First hole band in a continuum model of twisted bilayer WS₂ at 2°

Take a moiré period of 9.1 nm and a mass of 0.4 mₑ, rounded so that a wave p = (h, j), in reciprocal vectors 60° apart, costs 61|p|² = 61(h² + hj + j²) meV. Summing over g = (1, 0), (−1, 1), (0, −1), and with illustrative couplings, one valley's holes see −42 Σ cos(g·r + 50°) in layer 1 and −42 Σ cos(g·r − 50°) in layer 2. Tunnelling out of layer 2 multiplies by −9 Σ exp(iq·r), over q = (−1/3, −1/3), (2/3, −1/3), (−1/3, 2/3). Bloch vector k has p = k + G + K in layer 1 and k + G − K in layer 2, with K = (1/3, 1/3). G is any reciprocal vector. With bands E₁(k) ≤ E₂(k) ≤ …, bound the first one's width W and the gap Δ = min E₂ − max E₁, and test whether the band is topological.

Bounds not marked as approximate are rounded outwards (lower ones down, upper ones up), scaled squared distances up and margins down. Percentages and bounds on W and Δ come from the printed numbers.

The potential is at least −81 and the tunnelling at most 27 in norm, so H ≥ 61|p|² − 108. Using that on the waves beyond a cutoff, in the Schur complement, gives a lower matrix to set against Ritz's. At Γ and ±K, combine each wave with its turns by 120°, which takes (1, 0) to (−1, 1), and by 240°, weighted by 1, ωᵐ and ω²ᵐ, with ω = exp(2πi/3). H conserves this rotation index m, and the waves with |p|² ≤ 1/3 give these small matrices:

k | m | layer: diagonal entry | size of coupling | lowest level ≤ | with more waves
Γ | 0 | 1: 61/3 − 42 cos 50° ≈ −6.66; 2: 61/3 − 42 cos 50° ≈ −6.66 | 18 | −24.66 | [−41.80, −41.79]
Γ | 1 | 1: 61/3 − 42 cos 170° ≈ 61.70; 2: 61/3 − 42 cos 170° ≈ 61.70 | 9 | 52.70 | [10.30, 10.31]
Γ | 2 | 1: 61/3 − 42 cos 290° ≈ 5.97; 2: 61/3 − 42 cos 290° ≈ 5.97 | 9 | −3.03 | [−8.80, −8.79]
K | 0 | 1: 61/3 − 42 cos 50° ≈ −6.66; 2: 0 | 9√3 | −19.27 | [−43.72, −43.71]
K | 1 | 1: 61/3 − 42 cos 290° ≈ 5.97 | – | 5.97 | [−3.92, −3.91]
K | 2 | 1: 61/3 − 42 cos 170° ≈ 61.70 | – | 61.70 | [13.87, 13.88]

Inversion with the layers swapped gives −K the levels of K, with the same m. In the whole zone |k| ≤ 1/√3, and one lower matrix serves for all levels below −3 if the omitted waves lie higher:

waves | omitted waves at least | upper − lower for E₁ and E₂ at the corners
24 | 61(√(13/3) − 1/√3)² − 108 ≈ 30 | up to about 14
42 | 61(√(19/3) − 1/√3)² − 108 ≈ 121 | up to about 0.41
72 | 61(√(31/3) − 1/√3)² − 108 ≈ 316 | up to about 0.0063
108 | 61(√(49/3) − 1/√3)² − 108 ≈ 624 | up to about 2.9×10⁻⁵

The symmetry k → −k, the rotations and a mirror with complex conjugation leave 1/12 of the zone, a triangle with corners Γ = (0, 0), M = (1/2, 0) and K = (1/3, 1/3). Cut it into cells, and let μ ≤ E₁ be the lower matrix's least eigenvalue. For any point c, μ − 61|k − c|² is concave in k, so its least value at the corners bounds the whole cell. With rounded entries, four triangles give E₁ ≥ −44.95:

corners | μ there | c | 61 × squared distance to c | least difference
Γ, (1/4, 0), (1/6, 1/6) | −41.80, −42.69, −42.91 | (0.11, 0.1) | 2.02, 0.96, 0.70 | −43.82
(1/6, 1/6), (1/3, 1/12), K | −42.91, −43.31, −43.72 | (0.28, 0.25) | 1.79, 1.33, 0.87 | −44.70
(1/4, 0), M, (1/6, 1/6) | −42.69, −43.50, −42.91 | (0.35, 0.07) | 1.34, 1.04, 1.54 | −44.54
(1/3, 1/12), M, K | −43.31, −43.50, −43.72 | (0.41, 0.17) | 1.23, 1.33, 1.23 | −44.95

From above, freeze each cell's lowest state at its centre. Its energy is convex in k, so the corners prove E₁ ≤ −40.56:

corners | frozen state's energy there
Γ, (1/4, 0), (1/12, 1/12) | −40.56, −41.57, −41.97
(1/12, 1/12), (1/4, 0), (1/6, 1/6) | −41.68, −42.19, −42.44
(1/6, 1/6), M, K | −41.45, −41.80, −42.18
(1/4, 0), M, (1/6, 1/6) | −42.15, −41.96, −41.84

E₂ is bounded from below like E₁, after adding to the lower matrix a large multiple of the projector on the centre's lowest state, which has rank one. Conversely, E₁ ≤ −43.71397 at K, E₁ ≥ −41.79183 at Γ and E₂ ≤ −8.79438 at Γ, so Δ ≤ 32.99745 and W ≥ 1.92214. The slack is the distance to that, as a share of it. Now bisect the worst cell repeatedly, each half keeping its parent's bound if that is better. Here the corner values and distances aren't rounded.

triangles, at most | min E₁ ≥ | max E₁ ≤ | min E₂ ≥ | W ≤ | slack | time
4 | −44.88 | −40.56 | −9.44 | 4.32 | 125% | 0.3 s
16 | −43.793 | −41.786 | −8.797 | 2.007 | 4.4% | 1.3 s
64 | −43.71406 | −41.79181 | −8.79687 | 1.92225 | 0.0057% | 3.4 s

So 1.92214 ≤ W ≤ 1.92225 and 32.99494 ≤ Δ ≤ 32.99745 meV. The band is isolated, with Δ/W ≥ 17, and has m = 0, 0 and 0 at Γ, K and −K. Up to sign, their sum is the Chern number modulo 3, so that is a multiple of 3, perhaps zero.

As the bias (half of which is added to layer 1, and half taken from the last layer) varies from its 0 meV, these are the lowest state's m and the least margin by which it lies below the next:

bias | Γ | K | −K
0 | 0, by 32 | 0, by 39 | 0, by 39
5 | 0, by 32 | 0, by 39 | 0, by 37
15 | 0, by 30 | 0, by 41 | 0, by 33
40 | 0, by 26 | 0, by 46 | 0, by 27
80 | 0, by 23 | 0, by 47 | 0, by 23